Supersymmetric fermions on a graph of seven sites and twelve bonds

Spinless fermions may not occupy both ends of a bond, and the bonds are 1–2, 1–3, 1–4, 2–4, 2–5, 3–5, 3–6, 3–7, 4–5, 4–6, 5–7, 6–7. Pᵢ projects on the states with all neighbours of i empty, and H = Σᵢ λᵢ²Pᵢ + Σ λᵢλⱼ(Pᵢc†ᵢcⱼPⱼ + h.c.), the second sum over bonds. Find the lowest eigenvalue E₀, and the particle numbers N at which it occurs, for
  (a) λ = (1, 1, 1, 1, 2, 1, 1)
  (b) λ = (1, 1, 2, 2, 1, 1, 1)
  (c) λ = (1, 2, 1, 1, 1, 1, 2)
  (d) λ = (1, 2, 1, 1, 2, 1, 2)

(a) Q = Σ λᵢcᵢPᵢ has Q² = 0 and QQ† + Q†Q = H. So H ≥ 0, and Q pairs every state of positive energy with one of the other parity. Counting configurations by N gives Witten's index 1 − 7 + 9 − 1 = 2, so E₀ = 0. With kets listing the occupied sites, created in ascending order, Q|i⟩ = λᵢ|∅⟩ and
  Q|15⟩ = −2|1⟩ + |5⟩; Q|16⟩ = −|1⟩ + |6⟩; Q|17⟩ = −|1⟩ + |7⟩; Q|23⟩ = −|2⟩ + |3⟩; Q|26⟩ = −|2⟩ + |6⟩; Q|27⟩ = −|2⟩ + |7⟩; Q|34⟩ = −|3⟩ + |4⟩; Q|47⟩ = −|4⟩ + |7⟩; Q|56⟩ = −|5⟩ + 2|6⟩
  Q|156⟩ = |15⟩ − 2|16⟩ + |56⟩
On N = 1 to 3, Q has the ranks 1, 6, 1, whatever the λ, as rescaling each ket by the product of its λᵢ shows. A sector has as many zero-energy states as configurations, minus the ranks of Q into it and out of it. At N = 2 the number of zero-energy states is 9 − 6 − 1 = 2, such as |23⟩ − |27⟩ + |34⟩ + |47⟩. On that state Q gives the coefficients −1 + 1 on |2⟩, 1 − 1 on |3⟩, 1 − 1 on |4⟩, −1 + 1 on |7⟩, and Q† finds no free site. All these sums vanish. So E₀ = 0, and it occurs only at N = 2.

(b) Now
  Q|15⟩ = −|1⟩ + |5⟩; Q|16⟩ = −|1⟩ + |6⟩; Q|17⟩ = −|1⟩ + |7⟩; Q|23⟩ = −2|2⟩ + |3⟩; Q|26⟩ = −|2⟩ + |6⟩; Q|27⟩ = −|2⟩ + |7⟩; Q|34⟩ = −2|3⟩ + 2|4⟩; Q|47⟩ = −|4⟩ + 2|7⟩; Q|56⟩ = −|5⟩ + |6⟩
  Q|156⟩ = |15⟩ − |16⟩ + |56⟩
On N = 1 to 3, Q has the ranks 1, 6, 1. At N = 2 the number of zero-energy states is 9 − 6 − 1 = 2, such as 2|23⟩ − 4|27⟩ + |34⟩ + 2|47⟩. On that state Q gives the coefficients −4 + 4 on |2⟩, 2 − 2 on |3⟩, 2 − 2 on |4⟩, −4 + 4 on |7⟩, and Q† finds no free site. All these sums vanish. So E₀ = 0, and it occurs only at N = 2.

(c) Now
  Q|15⟩ = −|1⟩ + |5⟩; Q|16⟩ = −|1⟩ + |6⟩; Q|17⟩ = −2|1⟩ + |7⟩; Q|23⟩ = −|2⟩ + 2|3⟩; Q|26⟩ = −|2⟩ + 2|6⟩; Q|27⟩ = −2|2⟩ + 2|7⟩; Q|34⟩ = −|3⟩ + |4⟩; Q|47⟩ = −2|4⟩ + |7⟩; Q|56⟩ = −|5⟩ + |6⟩
  Q|156⟩ = |15⟩ − |16⟩ + |56⟩
On N = 1 to 3, Q has the ranks 1, 6, 1. At N = 2 the number of zero-energy states is 9 − 6 − 1 = 2, such as 2|23⟩ − |27⟩ + 4|34⟩ + 2|47⟩. On that state Q gives the coefficients −2 + 2 on |2⟩, 4 − 4 on |3⟩, 4 − 4 on |4⟩, −2 + 2 on |7⟩, and Q† finds no free site. All these sums vanish. So E₀ = 0, and it occurs only at N = 2.

(d) Now
  Q|15⟩ = −2|1⟩ + |5⟩; Q|16⟩ = −|1⟩ + |6⟩; Q|17⟩ = −2|1⟩ + |7⟩; Q|23⟩ = −|2⟩ + 2|3⟩; Q|26⟩ = −|2⟩ + 2|6⟩; Q|27⟩ = −2|2⟩ + 2|7⟩; Q|34⟩ = −|3⟩ + |4⟩; Q|47⟩ = −2|4⟩ + |7⟩; Q|56⟩ = −|5⟩ + 2|6⟩
  Q|156⟩ = |15⟩ − 2|16⟩ + |56⟩
On N = 1 to 3, Q has the ranks 1, 6, 1. At N = 2 the number of zero-energy states is 9 − 6 − 1 = 2, such as 2|23⟩ − |27⟩ + 4|34⟩ + 2|47⟩. On that state Q gives the coefficients −2 + 2 on |2⟩, 4 − 4 on |3⟩, 4 − 4 on |4⟩, −2 + 2 on |7⟩, and Q† finds no free site. All these sums vanish. So E₀ = 0, and it occurs only at N = 2.